Ising model on the Cairo pentagonal lattice, with J₁, J₂, J₃, J₄ and J₆

The infinite Cairo pentagonal lattice has sites (0,0), (4,4) of type A and (1,−3), (−3,−1), (3,1), (−1,3) of type B, repeated with periods (8,0) and (0,8), with metric R² = x² + y². Each site has a spin σ = ±1, and H = Σ J σᵢσⱼ, counting each pair once, with couplings labelled by symmetry class.

class | R² | example | pairs per site
1 | 8 | (5,−1) to (3,1), B–B | 1/3
2 | 10 | (0,0) to (3,1), A–B | 4/3
3 | 20 | (3,1) to (−1,3), B–B | 4/3
4 | 26 | (0,0) to (1,5), A–B | 4/3
6 | 40 | (−3,−1) to (3,1), B–B | 2/3

Bound the ground-state energy per site, E₀, for (J₁, J₂, J₃, J₄, J₆) = (10, −1, −3, 6, 9), (6, 6, 5, 5, 6), (−6, −5, 4, −6, 6), (−3, 2, 2, 1, 1) and (5, −4, −5, 4, 5).

With spatial averages C = ⟨σᵢσⱼ⟩, the energy per site is E = (1/3)J₁C₁ + (4/3)J₂C₂ + (4/3)J₃C₃ + (4/3)J₄C₄ + (2/3)J₆C₆. An inequality that holds in every state of a small cluster can be averaged over all the cluster's symmetry images. That makes it a linear constraint on these moments in any configuration, periodic or not. Below, a, b, c, … are the values on a cluster's sites, in order, and brackets give the classes of their pairs. Each step adds a constraint that the last optimum violates, and minimizes E again. The steps were picked from a wider search, with the final certificate known.

For (10, −1, −3, 6, 9), E = (10/3)C₁ − (4/3)C₂ − 4C₃ + 8C₄ + 6C₆. Term by term, E ≥ −68/3 at the moments (C₁, C₂, C₃, C₄, C₆) = (−1, 1, 1, −1, −1).
On the right triangle a (1,−3), b (3,1), c (−1,3) [ab, bc in class 3; ac in 6], ⟨(a−b+c)²⟩ = 3 − 4C₃ + 2C₆ ≥ 1, as the sum is odd, so L₁ = 1 − 2C₃ + C₆ ≥ 0. It was −2 at the last optimum; now linear programming gives E ≥ −56/3 at (−1, 1, 0, −1, −1).
On the straight row a (−3,−1), b (0,0), c (3,1) [ab, bc in 2; ac in 6], (a−b+c)² ≥ 1 gives L₂ = 1 − 2C₂ + C₆ ≥ 0. It was −2; now E ≥ −52/3 at (−1, 0, 0, −1, −1).
On (5,−1), (0,0), (3,1) [ac in 1; bc in 2; ab in 4], (a+b+c)² ≥ 1 gives L₃ = 1 + C₁ + C₂ + C₄ ≥ 0. It was −1; now E ≥ −14 at (0, 0, 0, −1, −1).
On a (0,0), b (5,−1), c (7,3), d (1,5) [bc in 3; ab, da in 4; cd in 6], one of a ≠ b, b = c, c ≠ d, d ≠ a must fail. Their failure rates obey 2(1 + C₄)/2 + (1 − C₃)/2 + (1 + C₆)/2 ≥ 1, or L₄ = 2 − C₃ + 2C₄ + C₆ ≥ 0. It was −1; now E ≥ −35/3 at (−1/2, 0, 0, −1/2, −1).
The certificate is E + 35/3 = (5/6)L₁ + (7/3)L₂ + (10/3)L₃ + (7/3)L₄ + (1/2)(1 + C₆), in which no term is negative. From above, a search of periodic cells suggests σ = −1 only at (5,−9), (7,−5), (0,0), (3,1), (11,1), (−9,3), (−1,3), (7,3), (−4,4), (4,4), (−3,7), (0,8), with periods (8,8), (16,−16) (24-site cell). Per cell 6 of 8, 16 of 32, 16 of 32, 24 of 32 and 16 of 16 pairs are antiparallel, which matches the optimum, so E₀ = −35/3.
Relative to the ordering energy (a uniformly random configuration’s energy minus this one’s), 35/3, the gap went 94%, 60%, 49%, 20%, 0, and dropping one constraint reopens it to 14% (L₁), 26% (L₂), 14% (L₃) or 20% (L₄). For general couplings the multipliers are (J₁ − 8J₃ − 4J₄)/12 on L₁, (J₁ − 4J₂)/6 on L₂, J₁/3 on L₃, (4J₄ − J₁)/6 on L₄ and (8J₂ + 8J₃ + 8J₆ − J₁ − 4J₄)/12 on (1 + C₆). Varying J₄ alone, the proof holds for 5/2 ≤ J₄ ≤ 15/2. Below 5/2 the structure is beaten by σ = −1 only where x ≡ 1 mod 4 (6-site cell), with moments (−1, 0, 0, 0, −1).

For (6, 6, 5, 5, 6), E = 2C₁ + 8C₂ + (20/3)C₃ + (20/3)C₄ + 4C₆. With L₁ to L₄, E ≥ −70/3 at (1, −1, −1, −1, −1).
On (0,0), (3,1), (1,5) [ab in 2; bc in 3; ac in 4], (a+b+c)² ≥ 1 gives L₅ = 1 + C₂ + C₃ + C₄ ≥ 0. It was −2; now E ≥ −14 at (−1, −1, −1, 1, −1).
On the sites of L₂, (a+b+c)² ≥ 1 gives L₆ = 1 + 2C₂ + C₆ ≥ 0. It was −2; now E ≥ −38/3 at (−1, 0, −1, 0, −1).
On the sites of L₁, (a+b+c)² ≥ 1 gives L₇ = 1 + 2C₃ + C₆ ≥ 0. It was −2; now E ≥ −10 at (−1/7, −1/7, −1/7, −5/7, −5/7).
On the centred square a (1,−3), b (−3,−1), c (0,0), d (3,1), e (−1,3) [ac, bc, cd, ce in 2; ab, ad, be, de in 3; ae, bd in 6], ⟨(a+b+c+d+e)²⟩ = 5 + 8C₂ + 8C₃ + 4C₆ ≥ 1, so L₈ = 1 + 2C₂ + 2C₃ + C₆ ≥ 0. It was −2/7; now E ≥ −142/15 at (−1/5, 0, −1/5, −4/5, −3/5).
On a (0,0), b (−1,3), c (4,4), d (5,−1) [ab in 2; bc, cd, da in 4], one of a = b, b ≠ c, c ≠ d, d ≠ a must fail. Their failure rates obey (1 − C₂)/2 + 3(1 + C₄)/2 ≥ 1, or L₉ = 2 − C₂ + 3C₄ ≥ 0. It was −2/5; now E ≥ −9 at (0, −1/4, 0, −3/4, −1/2).
The certificate is E + 9 = 2L₃ + (1/2)L₄ + (1/6)L₅ + (7/2)L₈ + (7/6)L₉. Take σ = −1 only where y ≡ 0, 1, 4, 8, 11, 12, 15, 19, 21, 23, 25, 29 mod 32 (24-site cell). Per cell 4 of 8, 20 of 32, 16 of 32, 28 of 32 and 12 of 16 pairs are antiparallel, which matches the optimum, so E₀ = −9.
Relative to the ordering energy, 9, the gap went 159%, 56%, 41%, 11%, 5.2%, 0, and dropping one constraint reopens it to 22% (L₃), 1.2% (L₄), 11% (L₈) or 5.2% (L₉). Dropping just L₅ costs nothing. As C₁ = L₃ − (1/2)L₄ − (3/2)L₅ + (1/2)L₈ + (1/2)L₉, any configuration within ε of E₀ has −9ε ≤ C₁ ≤ (1/2)ε.

For (−6, −5, 4, −6, 6), E = −2C₁ − (20/3)C₂ + (16/3)C₃ − 8C₄ + 4C₆. With L₁ to L₉, E ≥ −18 at (1, 1, −1, 1, 1).
On the sites of L₅, (b+c−a)² ≥ 1 gives L₁₀ = 1 − C₂ + C₃ − C₄ ≥ 0. It was −2; now E ≥ −14 at (1, 0, 0, 1, −1).
On the sites of L₃, (b+c−a)² ≥ 1 gives L₁₁ = 1 − C₁ + C₂ − C₄ ≥ 0. It was −1; now E ≥ −12 at (0, 0, 0, 1, −1).
On the sites of L₄, one of a = b, b = c, c ≠ d, d = a must fail. Their failure rates obey 2(1 − C₄)/2 + (1 − C₃)/2 + (1 + C₆)/2 ≥ 1, or L₁₂ = 2 − C₃ − 2C₄ + C₆ ≥ 0. It was −1; now E ≥ −78/7 at (3/7, 1/7, −1/7, 5/7, −5/7).
On the sites of L₈, ⟨(a+b−c+d+e)²⟩ = 5 − 8C₂ + 8C₃ + 4C₆ ≥ 1, so L₁₃ = 1 − 2C₂ + 2C₃ + C₆ ≥ 0. It was −2/7; now E ≥ −32/3 at (1/2, 1/4, 0, 3/4, −1/2).
The certificate is E + 32/3 = L₂ + (10/3)L₁₀ + 2L₁₁ + (4/3)L₁₂ + (5/3)L₁₃. Take σ = +1 only where x − y ≡ 0, 2, 4, 6, 8, 14, 26 mod 32 (24-site cell). Per cell 2 of 8, 12 of 32, 16 of 32, 4 of 32 and 12 of 16 pairs are antiparallel, which matches the optimum, so E₀ = −32/3.
Relative to the ordering energy, 32/3, the gap went 69%, 31%, 13%, 4.5%, 0, and dropping one constraint reopens it to 6.3% (L₂), 19% (L₁₀), 11% (L₁₁), 13% (L₁₂) or 4.5% (L₁₃). The simpler choice of σ = −1 only where 5x + y ≡ 0, 2, 10 mod 12 (18-site cell) has moments (1/3, 0, −1/3, 2/3, −1/3), so the certificate's nonzero terms are L₂ = 2/3 and L₁₂ = 2/3, and it lies 2/3 + (4/3)·(2/3) = 14/9 above the lower bound.

For (−3, 2, 2, 1, 1), E = −C₁ + (8/3)C₂ + (8/3)C₃ + (4/3)C₄ + (2/3)C₆. With L₁ to L₁₃, E ≥ −3 at (1, −1/2, 0, −1/2, 0).
The certificate is E + 3 = (4/3)L₅ + (2/3)L₈ + (1 − C₁). Take σ = −1 only where x ≡ 1, 4, 7 mod 8 (6-site cell). Per cell 0 of 2, 4 of 8, 8 of 8, 4 of 8 and 0 of 4 pairs are antiparallel, and the moments are (1, 0, −1, 0, 1), so E₀ = −3.
Relative to the ordering energy, 3, dropping one constraint reopens the gap to 44% (L₅) or 15% (L₈). In this structure (0,0) and (4,4) and their periodic copies can each change at no cost, and no two share a term, so the residual entropy is at least (1/3) ln 2 per site.

For (5, −4, −5, 4, 5), E = (5/3)C₁ − (16/3)C₂ − (20/3)C₃ + (16/3)C₄ + (10/3)C₆. With L₁ to L₁₃, E ≥ −109/9 at (−1, 1, 1, −1/3, 1).
On the sites of L₅, (a−b+c)² ≥ 1 gives L₁₄ = 1 − C₂ − C₃ + C₄ ≥ 0. It was −4/3; now E ≥ −43/5 at (−3/5, 1/5, 1/5, −3/5, −3/5).
On (0,0), (−5,1), (1,5) [ab, ac in 4; bc in a further class 7, with R² = 52], (a+b+c)² ≥ 1 gives 1 + 2C₄ + C₇ ≥ 0. On a (1,−3), b (5,−1), c (0,0), d (3,1), e (−1,3) [bd in 1; ac, cd, ce in 2; ab, ad, de in 3; bc in 4; ae in 6; be in 7], ⟨(b+c+d−a−e)²⟩ = 5 + 2C₁ − 2C₂ − 6C₃ + 2C₄ + 2C₆ − 2C₇ ≥ 1, so 2 + C₁ − C₂ − 3C₃ + C₄ + C₆ − C₇ ≥ 0. Adding these two cancels C₇ and leaves L₁₅ = 3 + C₁ − C₂ − 3C₃ + 3C₄ + C₆ ≥ 0. It was −4/5; now E ≥ −23/3 at (−1, 1/2, 1/2, 0, 0).
On (3,1), (−1,3), (1,5) [bc in 1; ab, ac in 3], (b+c−a)² ≥ 1 gives L₁₆ = 1 + C₁ − 2C₃ ≥ 0. It was −1; now E ≥ −67/9 at (−1/3, 1/3, 1/3, −1/3, −1/3).
The certificate is E + 67/9 = (4/9)L₁ + (13/9)L₂ + L₁₄ + (13/9)L₁₅ + (2/9)L₁₆. Take σ = −1 only where y ≡ 0, 1, 3, 4 mod 12 (18-site cell). Per cell 4 of 6, 8 of 24, 8 of 24, 16 of 24 and 8 of 12 pairs are antiparallel, which matches the optimum, so E₀ = −67/9.
Relative to the ordering energy, 67/9, the gap went 63%, 16%, 3.0%, 0, and dropping one constraint reopens it to 12% (L₁), 9.7% (L₂), 18% (L₁₄), 16% (L₁₅) or 3.0% (L₁₆). For general couplings the multipliers are (2J₂ + 2J₆ − 2J₁ − 4J₃ − 2J₄)/9 on L₁, (J₁ − 4J₂ + 2J₃ − 2J₄ + 2J₆)/9 on L₂, (−J₁ − 2J₂ − 2J₃ − 2J₆)/3 on L₁₄, (J₁ + 2J₂ + 2J₃ + 4J₄ + 2J₆)/9 on L₁₅ and (2J₁ − 2J₂ − 2J₃ − 4J₄ − 2J₆)/9 on L₁₆. Varying J₃ alone, the proof holds for −23/2 ≤ J₃ ≤ −4. Below −23/2 the structure is beaten by σ = +1 everywhere, with moments (1, 1, 1, 1, 1). Above −4 it is beaten by σ = −1 only at (1,−3), (−3,−1), (0,0), (3,1), (4,4), (1,5), with periods (8,8), (8,−8) (12-site cell), with moments (−1, 1/2, 0, −1/2, 0).

The searches whose results were kept took 0.1 s, with candidate clusters and inequalities already listed.